Moment hierarchy for the transverse-field Ising ferromagnet on a bond-depleted body-centred cubic lattice, J = (−1, −0.4, −0.4), h = 1.5

Spins 1/2 with Pauli matrices X, Y, Z sit on an infinite body-centred cubic lattice with 1/4 of its bonds removed. Its 3D cell has four sites (A, B1, B2, C), and B2(1,0,0) is B2 shifted by (1,0,0) cells. Each cell's twelve bonds form three symmetry classes:
class 1, J₁ = −1: B1–B2, B1–B2(1,0,0), B1–B2(0,−1,0), B1–B2(1,−1,0) (making sheets)
class 2, J₂ = −0.4: A–C, A–C(−1,0,0), A–C(0,−1,0), A–C(−1,−1,0) (making sheets)
class 3, J₃ = −0.4: A–B1(0,0,−1), A–B1(−1,0,−1), A–B2, A–B2(−1,0,0) (making one-dimensional strands)
H = Σ J ZᵢZⱼ − h Σ Xᵢ counts each bond once, with h = 1.5. Bound the ground-state energy per site, e.

Bounds and proved ranges are rounded outwards (lower ends down, upper ends up), and a tiny safety margin can shift even round values. Gaps and percentages come from the printed numbers.

Let z₁, z₂, z₃ be the means of ⟨ZZ⟩ over each class and x(A), x(B), x(C) those of ⟨X⟩ over each letter's sites. Then e = −z₁ − 0.4 z₂ − 0.4 z₃ − 0.375 x(A) − 0.75 x(B) − 0.375 x(C). Squares give a first bound. Products are symmetrized, so that anticommuting strings cancel, and a string outside H is bounded by ±1.
Call A site 0 and C, C(−1,0,0), C(0,−1,0), C(−1,−1,0), B2, B1(0,0,−1), B2(−1,0,0), B1(−1,0,−1) sites 1 to 8, with T₁ = Z₀Z₁+Z₀Z₂+Z₀Z₃+Z₀Z₄, T₂ = Z₀Z₅+Z₀Z₆+Z₀Z₇+Z₀Z₈ and T₃ = X₀. For V = −1.46 + 0.27 T₂ + T₃,
  0 ≤ V² = 2.1316 − 0.7884 T₂ − 2.92 T₃ + 0.0729 T₂² + 0.54 T₂T₃ + T₃².
On average T₂ = 4z₃, T₃ = x(A), T₂² ≤ 16, T₂T₃ = 0 and T₃² = 1, so −3.1536 z₃ − 2.92 x(A) ≥ −4.298.
Call B1 site 0 and B2, B2(1,0,0), B2(0,−1,0), B2(1,−1,0), A(0,0,1), A(1,0,1) sites 1 to 6, with T₁ = Z₀Z₁+Z₀Z₂+Z₀Z₃+Z₀Z₄, T₂ = Z₀Z₅+Z₀Z₆ and T₃ = X₀. For V = −1.67 + 0.33 T₁ + T₃,
  0 ≤ V² = 2.7889 − 1.1022 T₁ − 3.34 T₃ + 0.1089 T₁² + 0.66 T₁T₃ + T₃².
On average T₁ = 4z₁, T₃ = x(B), T₁² ≤ 16, T₁T₃ = 0 and T₃² = 1, so −4.4088 z₁ − 3.34 x(B) ≥ −5.5313.
Call C site 0 and A, A(1,0,0), A(0,1,0), A(1,1,0) sites 1 to 4, with T₁ = Z₀Z₁+Z₀Z₂+Z₀Z₃+Z₀Z₄ and T₂ = X₀. For V = −1.46 + 0.27 T₁ + T₂,
  0 ≤ V² = 2.1316 − 0.7884 T₁ − 2.92 T₂ + 0.0729 T₁² + 0.54 T₁T₂ + T₂².
On average T₁ = 4z₂, T₂ = x(C), T₁² ≤ 16, T₁T₂ = 0 and T₂² = 1, so −3.1536 z₂ − 2.92 x(C) ≥ −4.298.
Multiplying by 0.1268, 0.2246 and 0.1268 and adding gives e ≥ −2.33231 + R, with the remainder R = −0.00979 z₁ − 0.00013 z₂ − 0.00013 z₃ − 0.00475 x(A) + 0.00017 x(B) − 0.00475 x(C) (rounded away from zero). Since z₁ ≤ 1, z₂ ≤ 1, z₃ ≤ 1, x(A) ≤ 1, x(B) ≥ −1 and x(C) ≤ 1, R ≥ −0.01972. So e ≥ −2.3521.

Any state bounds e from above. These repeat a unit along the given cell vectors, perhaps with commuting or disjoint gates on top, so that interval arithmetic can evaluate them on the infinite lattice.
optimized unit | repeated by | e ≤
four unentangled spins | (1,0,0) (0,1,0) (0,0,1) | −2.1638
four spins with 12 commuting gates exp(−iθSᶻSᶻ), one a bond, in local axes | (1,0,0) (0,1,0) (0,0,1) | −2.1672
one 16-site cluster | (2,0,0) (1,1,−1) (0,1,1) | −2.1658
one 16-site cluster joined by four 4-site gates | (2,0,0) (1,1,−1) (0,1,1) | −2.1669

The matrix ⟨P†Q⟩ over any list of operators is positive semidefinite in every state. A ground state averaged over symmetries keeps its energy, so entries can be equated under translations and 8 point operations, and many vanish or coincide by spin symmetries and time reversal. Optimizing over the remaining entries, or moments, is a semidefinite program, whose dual certificate is verified in interval arithmetic. Lists are centred on A, B1 and C, with 1 included, and reach is the sum of an operator's sites' distances from the centre, in bonds. For example, with A, C, B2, C(−1,0,0) as sites 0 to 3, the matrix's real part includes
P \ Q | Z₀ | Z₁ | Z₂ | Z₃ | iY₀
Z₀ | 1 | z₂ | z₃ | z₂ | x(A)
Z₁ | z₂ | 1 | ⟨Z₁Z₂⟩ | ⟨Z₁Z₃⟩ | 0
Z₂ | z₃ | ⟨Z₁Z₂⟩ | 1 | ⟨Z₂Z₃⟩ | 0
Z₃ | z₂ | ⟨Z₁Z₃⟩ | ⟨Z₂Z₃⟩ | 1 | 0
iY₀ | x(A) | 0 | 0 | 0 | 1

rung | operators added (how many at each centre) | moments | e ≥ | relative gap to −2.1672 | seconds
1 | X, Y, Z to reach 1 (27+21+15); H's own bond strings to reach 1 (8+6+4) | 78 | −2.2066 | 1.8% | <0.1
2 | X, Y, Z to reach 2 (87+90+75); H's own bond strings to reach 3 (40+40+32) | 590 | −2.1838 | 0.77% | 0.2
3 | other Pauli strings on bonds to reach 1 (64+48+32) | 1162 | −2.1715 | 0.20% | 0.8
4 | X, Y, Z to reach 4 (513+483+405) | 4338 | −2.1696 | 0.11% | 35

Starting from rung 3's −2.1715, each group of operators is either dropped or extended by one shell, and the extensions' gains were used to choose rung 4:
operators | e ≥ if dropped | next reach (how many) | moments | e ≥ if extended
X, Y, Z | −2.1827 | 3 (231+240+183) | 2343 | −2.1701
H's own bond strings | −2.1719 | 5 (144+144+108) | 2332 | −2.1713
other Pauli strings on bonds | −2.1838 | not run | – | –
Dropping other Pauli strings on bonds costs most, 0.0123 or 286% of that rung's gap. Of the extensions that were run, that of X, Y, Z gains most, 0.0014 or 33% of that rung's gap.

Rung 4 raises the −2.3521 worked out above to −2.1696, with a separate certificate that isn't printed. So −2.1696 ≤ e ≤ −2.1672, which is 0.0034 to 0.0058 below the unentangled state's −2.1638. Quantum Monte Carlo on 1152 sites at temperature 1/10 gives an uncertified −2.1681 ± 0.0006. Minimizing and maximizing a mean under rung 3 and e ≤ −2.1672 bounds it too.
symmetry-averaged mean | rung 4, uncertified | best trial state | proved range
z₁ | 0.894 | 0.897 | 0.847 to 0.927
z₂ | 0.585 | 0.584 | 0.483 to 0.679
z₃ | 0.808 | 0.812 | not run
x(A) | 0.516 | 0.512 | not run
x(B) | 0.329 | 0.322 | not run
x(C) | 0.743 | 0.742 | 0.648 to 0.826
ZZ on A–A(1,0,0) (2 steps) | 0.732 | not run | 0.616 to 0.827
ZZ on A–B1(−1,0,0) (2 steps) | 0.805 | not run | 0.734 to 0.861
ZZ on A–A(0,0,1) (3 steps) | 0.726 | not run | 0.593 to 0.826
ZZ on A–B2(1,0,0) (3 steps) | 0.804 | not run | not run
ZZ on A–C(−1,0,1) (4 steps) | 0.565 | not run | not run

At other values of h, rung 3 and a state with commuting gates, its repeating unit and angles chosen afresh for each row, give these bounds, beside some of the rung's uncertified means:
h | e ≥ | e ≤ | relative gap | x(A) | x(B) | x(C) | ZZ on A–A(1,0,0)
0 | −1.8001 | −1.7999 | 0.011% | 0.00 | 0.00 | 0.00 | 1.00
0.5 | −1.8422 | −1.8421 | 0.0054% | 0.16 | 0.11 | 0.30 | 0.97
1 | −1.9672 | −1.9662 | 0.051% | 0.33 | 0.22 | 0.56 | 0.89
2 | −2.4478 | −2.4383 | 0.39% | 0.69 | 0.46 | 0.87 | 0.53
2.5 | −2.7878 | −2.7715 | 0.59% | 0.82 | 0.60 | 0.94 | 0.33
3.5 | −3.6249 | −3.5968 | 0.78% | 0.96 | 0.87 | 0.99 | 0.08